A sum of squares for the transverse-field Ising model on a square

Each site has a spin ½ with Pauli matrices X, Y, Z, and a string is a product of these. Enclose the lowest eigenvalue E₀ of
  (a) H = 3Z₁Z₂ + 3Z₁Z₄ + 3Z₂Z₃ + 3Z₃Z₄ − 5X₁ − 5X₂ − 5X₃ − 5X₄
  (b) H = 3Z₁Z₂ + 3Z₁Z₄ + 3Z₂Z₃ + 3Z₃Z₄ − X₁ − X₂ − X₃ − X₄
  (c) H = −Z₁Z₂ − Z₁Z₄ − Z₂Z₃ − Z₃Z₄ − X₁ − X₂ − X₃ − X₄

Bounds are rounded outwards (lower ones down, upper ones up). Unless stated otherwise, percentages come from the rounded numbers as printed.

(a) Giving each term its own lowest eigenvalue, E₀ ≥ −32. The aim is to write the energy as a constant plus squares A†A, whose means cannot be negative. H is unchanged by the site permutations (1 2 3 4) and (1 3). Average the ground state over the group that these generate, and write ≃ between operators that then have equal means. Then H ≃ 12Z₁Z₂ − 20X₁. In A†A, two strings with real coefficients leave a cross term only if they commute, and a relative factor i reverses that. Take
  A₁ = 3 − Z₂Z₃ + 10Z₃Z₄ − 9iZ₃Y₄ + 3Z₁Z₃
    A₁†A₁ = 200 − 6Z₂Z₃ + 60Z₃Z₄ + 18Z₁Z₃ − 20Z₂Z₄ − 6Z₁Z₂ − 180X₄ + 60Z₁Z₄ ≃ 200 + 108Z₁Z₂ − 2Z₁Z₃ − 180X₁
Let W = A₁†A₁, and compare it with the energy term by term:
operator | coefficient in W | in 9H
Z₁Z₂ | 108 | 108
X₁ | −180 | −180
Z₁Z₃ | −2 | 0
1 | 200 | 0
So 9H ≃ W − 200 + 2Z₁Z₃. As ⟨W⟩ ≥ 0 and no string's mean exceeds 1 in size, E₀ ≥ (−200 − 2)/9 = −202/9 ≥ −22.4445.

For an upper bound, start from the state with X₁ = X₂ = X₃ = X₄ = 1. With c = cos θ and s = sin θ, U = exp(iθG/2) has U†PU = cP + i·sPG if P anticommutes with G. Apply U in turn for
  G = Z₂Y₃, c₁ = 24/25, s₁ = −7/25
  G = Z₃Y₄, c₂ = 24/25, s₂ = −7/25
  G = Y₁Z₄, c₃ = 24/25, s₃ = −7/25
  G = Z₁Y₂, c₄ = 24/25, s₄ = −7/25
Only products of the fixed strings have nonzero means in the starting state, so ⟨Z₁Z₂⟩ = s₁s₂s₃c₄ + c₁s₄ = −113232/390625, ⟨Z₁Z₄⟩ = s₃ = −7/25, ⟨Z₂Z₃⟩ = s₁c₄ + c₁s₂s₃s₄ = −113232/390625, ⟨Z₃Z₄⟩ = s₂ = −7/25, ⟨X₁⟩ = c₃c₄ = 576/625, ⟨X₂⟩ = c₁c₄ − s₁s₂s₃s₄ = 357599/390625, ⟨X₃⟩ = c₁c₂ = 576/625, ⟨X₄⟩ = c₂c₃ = 576/625. This gives ⟨H⟩ = 3·(−113232/390625) + 3·(−7/25) + 3·(−113232/390625) + 3·(−7/25) − 5·(576/625) − 5·(357599/390625) − 5·(576/625) − 5·(576/625) ≤ −21.8205.

Hence −22.4445 ≤ E₀ ≤ −21.8205, a gap of 2.9% of the trial energy's depth below the spectrum's mean (at 0). Numerically (uncertified) E₀ ≈ −22.0128, so the lower bound has 69% of the slack.

(b) Term by term, E₀ ≥ −16. Average as before. Then H ≃ 12Z₁Z₂ − 4X₁. Take
  A₁ = Z₁Z₂ + 4X₂ − 4iZ₁Y₂ − iZ₂Y₃
    A₁†A₁ = 34 − 8X₂ + 32Z₁Z₂ − 8Y₂Y₃ ≃ 34 − 8X₁ + 32Z₁Z₂ − 8Y₁Y₂
  A₂ = 11Z₄ + 11Z₃ − 2iY₃ − 2iY₄
    A₂†A₂ = 250 + 242Z₃Z₄ − 44X₄ − 44X₃ + 8Y₃Y₄ ≃ 250 + 242Z₁Z₂ − 88X₁ + 8Y₁Y₂
Let W = A₁†A₁ + A₂†A₂:
operator | in W | in 24H
Z₁Z₂ | 32 + 242 = 274 | 288
X₁ | −8 − 88 = −96 | −96
Y₁Y₂ | −8 + 8 = 0 | 0
1 | 34 + 250 = 284 | 0
So 24H ≃ W − 284 + 14Z₁Z₂. Thus E₀ ≥ (−284 − 14)/24 = −149/12 ≥ −12.4167.

For an upper bound, take these blocks side by side (unnormalized, with Z = 1 on ↑):
  |↑↑⟩ + 7|↓↑⟩ + |↓↓⟩ on sites 1 and 2, with ⟨X₁⟩ = ⟨X₂⟩ = 14/51, ⟨Z₁⟩ = −49/51, ⟨Z₂⟩ = 49/51, ⟨Z₁Z₂⟩ = −47/51
  |↑↑⟩ + 7|↓↑⟩ + |↓↓⟩ on sites 3 and 4, with ⟨X₃⟩ = ⟨X₄⟩ = 14/51, ⟨Z₃⟩ = −49/51, ⟨Z₄⟩ = 49/51, ⟨Z₃Z₄⟩ = −47/51
A term's mean is the product of its parts' means in the blocks. This gives ⟨H⟩ = 3·(−47/51) + 3·(−49/51)·(49/51) + 3·(49/51)·(−49/51) + 3·(−47/51) − 14/51 − 14/51 − 14/51 − 14/51 = −3516/289 ≤ −12.1660.

Hence −12.4167 ≤ E₀ ≤ −12.1660, a gap of 2.1% of the trial energy's depth below the spectrum's mean (at 0). Numerically E₀ ≈ −12.3468, so the upper bound has 72% of the slack. Of the unrounded lower bound's slack in the ground state, in shares rounded to add up, the squares in turn hold 67%, 7%, and the leftover terms 26%.

(c) Term by term, E₀ ≥ −8. Average as before. Then H ≃ −4Z₁Z₂ − 4X₁. Take
  A₁ = 6 − 12Z₁Z₂ + Z₂Z₃ − Z₃Z₄ − 2X₃ + 9iY₁Z₂ − iY₁Z₄ − iZ₁Y₄ − 2Z₁Z₃ + 6Z₂Z₄
    A₁†A₁ = 309 − 148Z₁Z₂ + 48Z₂Z₃ − 24X₃ − 48Z₁Z₃ + 52Z₂Z₄ + 48Z₁Z₂X₃ − 216X₁ + 24X₁Z₂Z₄ − 140Z₁Z₄ + 2Z₁Z₃X₄ − 24Z₂X₃Z₄ − 36X₁Z₂Z₃ + 2X₁X₄ + 4X₁Z₃Z₄ − 12Z₁Z₂X₄ ≃ 309 − 240Z₁Z₂ − 240X₁ + 4Z₁Z₃ + 4Z₁Z₂X₃ + 2Z₁X₂Z₃ + 2X₁X₂
Let W = A₁†A₁:
operator | in W | in 60H
Z₁Z₂ | −240 | −240
X₁ | −240 | −240
Z₁Z₃ | 4 | 0
Z₁Z₂X₃ | 4 | 0
Z₁X₂Z₃ | 2 | 0
X₁X₂ | 2 | 0
1 | 309 | 0
So 60H ≃ W − 309 − 4Z₁Z₃ − 4Z₁Z₂X₃ − 2Z₁X₂Z₃ − 2X₁X₂. Thus E₀ ≥ (−309 − 4 − 4 − 2 − 2)/60 = −5.35.

For an upper bound, start from the state with X₁ = X₂ = X₃ = X₄ = 1. Apply U in turn for
  G = Z₃Y₄, c₁ = 15/17, s₁ = 8/17
  G = Y₁Z₄, c₂ = 15/17, s₂ = 8/17
  G = Y₂Z₃, c₃ = 4/5, s₃ = 3/5
  G = Y₁Z₂, c₄ = 12/13, s₄ = 5/13
Then ⟨Z₁Z₂⟩ = s₁s₂s₃c₄ + c₂s₄ = 8679/18785, ⟨Z₁Z₄⟩ = s₂c₄ + s₁c₂s₃s₄ = 1992/3757, ⟨Z₂Z₃⟩ = s₃ = 3/5, ⟨Z₃Z₄⟩ = s₁ = 8/17, ⟨X₁⟩ = c₂c₄ − s₁s₂s₃s₄ = 2868/3757, ⟨X₂⟩ = c₃c₄ = 48/65, ⟨X₃⟩ = c₁c₃ = 12/17, ⟨X₄⟩ = c₁c₂ = 225/289. This gives ⟨H⟩ = −8679/18785 − 1992/3757 − 3/5 − 8/17 − 2868/3757 − 48/65 − 12/17 − 225/289 ≤ −5.0490.

Hence −5.35 ≤ E₀ ≤ −5.0490, a gap of 6.0% of the trial energy's depth below the spectrum's mean (at 0). Numerically E₀ ≈ −5.2263, so the upper bound has 59% of the slack.